Bottom of the lowest band, from local energies, in a hexagonal lattice with space group P6cc

A particle in the infinite continuum has H = −∇² + V, where

V = −0.8 C₁ − 0.3 C₂
C₁ = sin 2z
C₂ = [cos(3x − 2y) − cos(3x − y) − cos(2x − 3y) + cos(2x + y) + cos(x − 3y) − cos(x + 2y)] sin z

The coordinates are the phases bᵢ·r of the cell's reciprocal basis, so ∇² = ∂x² + ∂x∂y + ∂y² + 1.5∂z², with energies in units of ħ²b₁²/2m. Reciprocal vectors G = (h, j, l) have integer entries, and |G|² = h² + hj + j² + 1.5l². Bound the least energy E₀, which is measured from V's mean.

Bounds and percentage ranges are rounded outwards (lower limits down, upper ones up). Percentages come from the printed numbers.

Term by term V ≥ −(0.8×1 + 0.3×6) = −2.6, and subdividing the cell proves V ≥ v = −1.71. To improve on E₀ ≥ −1.71, write H = (∇ + ∇S)†·(∇ + ∇S) + ε, with S real and periodic. Here ε = V + ∇²S − |∇S|² is the local energy of exp(−S). The first term is nonnegative and annihilates exp(−S), so min ε ≤ E₀ ≤ max ε (Barta).

Build S from C₁ and C₂. Each symmetrized wave C below has −∇²C = tC, so its coefficient in ∇Cᵢ·∇Cⱼ is that in CᵢCⱼ times (tᵢ + tⱼ − t)/2.

wave | t | size at most
C₁ | 6 | 1
C₂ | 8.5 | 6
C₃ = cos x + cos y + cos(x − y) | 1 | 3
C₄ = cos(2x − y) + cos(x − 2y) + cos(x + y) | 3 | 3
C₅ = cos 2z | 6 | 1
C₆ = cos(3x − 2y) + cos(3x − y) + cos(2x − 3y) + cos(2x + y) + cos(x − 3y) + cos(x + 2y) | 7 | 6
C₇ = [cos x + cos y + cos(x − y)] cos 2z | 7 | 3
C₈ = [cos(3x − 2y) − cos(3x − y) − cos(2x − 3y) + cos(2x + y) + cos(x − 3y) − cos(x + 2y)] cos z | 8.5 | 6
C₉ = [cos(2x − y) + cos(x − 2y) + cos(x + y)] cos 2z | 9 | 3
C₁₀ = cos(4x − 2y) + cos(2x − 4y) + cos(2x + 2y) | 12 | 3
C₁₁ = [cos(3x − 2y) + cos(3x − y) + cos(2x − 3y) + cos(2x + y) + cos(x − 3y) + cos(x + 2y)] cos 2z | 13 | 6
C₁₂ = cos 4x + cos 4y + cos(4x − 4y) | 16 | 3
C₁₃ = [cos(4x − 2y) + cos(2x − 4y) + cos(2x + 2y)] cos 2z | 18 | 3
C₁₄ = [cos(3x − 2y) − cos(3x − y) − cos(2x − 3y) + cos(2x + y) + cos(x − 3y) − cos(x + 2y)] cos 3z | 20.5 | 6
C₁₅ = cos(5x − 4y) + cos(5x − y) + cos(4x − 5y) + cos(4x + y) + cos(x − 5y) + cos(x + 4y) | 21 | 6
C₁₆ = [cos 4x + cos 4y + cos(4x − 4y)] cos 2z | 22 | 3
C₁₇ = cos 4z | 24 | 1
C₁₈ = cos 5x + cos 5y + cos(5x − 5y) | 25 | 3
C₁₉ = cos(6x − 3y) + cos(3x − 6y) + cos(3x + 3y) | 27 | 3
C₂₀ = [cos(5x − 4y) + cos(5x − y) + cos(4x − 5y) + cos(4x + y) + cos(x − 5y) + cos(x + 4y)] cos 2z | 27 | 6
C₂₁ = cos(6x − 4y) + cos(6x − 2y) + cos(4x − 6y) + cos(4x + 2y) + cos(2x − 6y) + cos(2x + 4y) | 28 | 6
C₂₂ = [cos 5x + cos 5y + cos(5x − 5y)] cos 2z | 31 | 3
C₂₃ = [cos(6x − 3y) + cos(3x − 6y) + cos(3x + 3y)] cos 2z | 33 | 3
C₂₄ = [cos(6x − 4y) + cos(6x − 2y) + cos(4x − 6y) + cos(4x + 2y) + cos(2x − 6y) + cos(2x + 4y)] cos 2z | 34 | 6

C₁² = 1/2 − (1/2) C₁₇, so |∇C₁|² = 3 + 3 C₁₇
C₁C₂ = (1/2) C₈ − (1/2) C₁₄, so ∇C₁·∇C₂ = (3/2) C₈ + (3/2) C₁₄
C₂² = 3/2 − (1/2) C₃ − (1/2) C₄ − (3/2) C₅ + (1/2) C₆ + (1/2) C₇ + (1/2) C₉ − (1/2) C₁₀ − (1/2) C₁₁ − (1/2) C₁₂ + (1/2) C₁₃ + (1/2) C₁₅ + (1/2) C₁₆ − (1/2) C₁₈ − (1/2) C₁₉ − (1/2) C₂₀ + (1/4) C₂₁ + (1/2) C₂₂ + (1/2) C₂₃ − (1/4) C₂₄, so |∇C₂|² = 51/4 − 4 C₃ − (7/2) C₄ − (33/4) C₅ + (5/2) C₆ + (5/2) C₇ + 2 C₉ − (5/4) C₁₀ − C₁₁ − (1/4) C₁₂ − (1/4) C₁₃ − C₁₅ − (5/4) C₁₆ + 2 C₁₈ + (5/2) C₁₉ + (5/2) C₂₀ − (11/8) C₂₁ − (7/2) C₂₂ − 4 C₂₃ + (17/8) C₂₄

For S = s₁C₁ + s₂C₂, ε has mean −3 s₁² − 12.75 s₂², and its terms include C₁ times −0.8 − 6 s₁ and C₂ times −0.3 − 8.5 s₂.

The coefficients −2/15 and −3/85 would make ∇²S cancel V. Tuned for a term-by-term estimate, S = −0.13 C₁ − 0.035 C₂ gives
ε = −0.06631875 − 0.02 C₁ − 0.0025 C₂ + 0.0049 C₃ + 0.0042875 C₄ + 0.01010625 C₅ − 0.0030625 C₆ − 0.0030625 C₇ − 0.01365 C₈ − 0.00245 C₉ + 0.00153125 C₁₀ + 0.001225 C₁₁ + 0.00030625 C₁₂ + 0.00030625 C₁₃ − 0.01365 C₁₄ + 0.001225 C₁₅ + 0.00153125 C₁₆ − 0.0507 C₁₇ − 0.00245 C₁₈ − 0.0030625 C₁₉ − 0.0030625 C₂₀ + 0.001684375 C₂₁ + 0.0042875 C₂₂ + 0.0049 C₂₃ − 0.002603125 C₂₄.
The waves add up to at most 0.43601 in size, so E₀ ≥ −0.5024.

Tuned for the true minimum, S = −0.11 C₁ − 0.036 C₂ gives
ε = −0.052824 − 0.14 C₁ + 0.006 C₂ + 0.005184 C₃ + 0.004536 C₄ + 0.010692 C₅ − 0.00324 C₆ − 0.00324 C₇ − 0.01188 C₈ − 0.002592 C₉ + 0.00162 C₁₀ + 0.001296 C₁₁ + 0.000324 C₁₂ + 0.000324 C₁₃ − 0.01188 C₁₄ + 0.001296 C₁₅ + 0.00162 C₁₆ − 0.0363 C₁₇ − 0.002592 C₁₈ − 0.00324 C₁₉ − 0.00324 C₂₀ + 0.001782 C₂₁ + 0.004536 C₂₂ + 0.005184 C₂₃ − 0.002754 C₂₄.
Subdivision proves −0.2228 ≤ ε ≤ 0.146 everywhere.

Since min ε is concave in S, it can be maximized numerically, and then proved by subdivision. The listed waves join S in order of their terms' sizes in the last ε above. The shortfall is measured from the upper end of −0.06895 ≤ E₀ ≤ −0.06894, which Ritz's method and a Schur complement give in 454 fully symmetric functions (the ground state is positive, so it has that symmetry).

waves in S | rounded coefficients of C₁, C₂ | E₀ ≥ | relative shortfall | time
C₁ and C₂ | −0.11, −0.037 | −0.2203 | 220% | 0.3 s
+ C₈, C₁₄ | −0.12, −0.034 | −0.1864 | 170% | 1.3 s
+ C₆, C₁₇, C₂₀ | −0.13, −0.035 | −0.1153 | 67% | 4.8 s
+ C₃, C₄, C₂₂, C₂₃, C₂₄ | −0.13, −0.035 | −0.0881 | 28% | 1.3 s
+ C₅, C₇, C₉, C₁₀, C₁₁, C₁₂, C₁₃, C₁₅, C₁₆, C₁₈, C₁₉, C₂₁ | −0.13, −0.035 | −0.0752 | 9.1% | 1.6 s

Add one wave to C₁ and C₂ and optimize again, for six of the 22 others. C₆ with a rounded coefficient of −0.0039 gives E₀ ≥ −0.1937 (removing 18% of the shortfall), C₈ with −0.0012 gives −0.1869 (22%), C₁₄ with −0.00050 gives −0.1869 (22%), C₁₇ with −0.0038 gives −0.1492 (47%), C₂₀ with −0.00049 gives −0.1977 (15%) and C₂₄ with −0.00016 gives −0.2159 (2.9%).

Second-order perturbation theory gives −0.8²×(1/2)/6 − 0.3²×(3/2)/8.5 ≈ −0.0692157, which is provably too low, by 0.38% to 0.40% of |E₀|.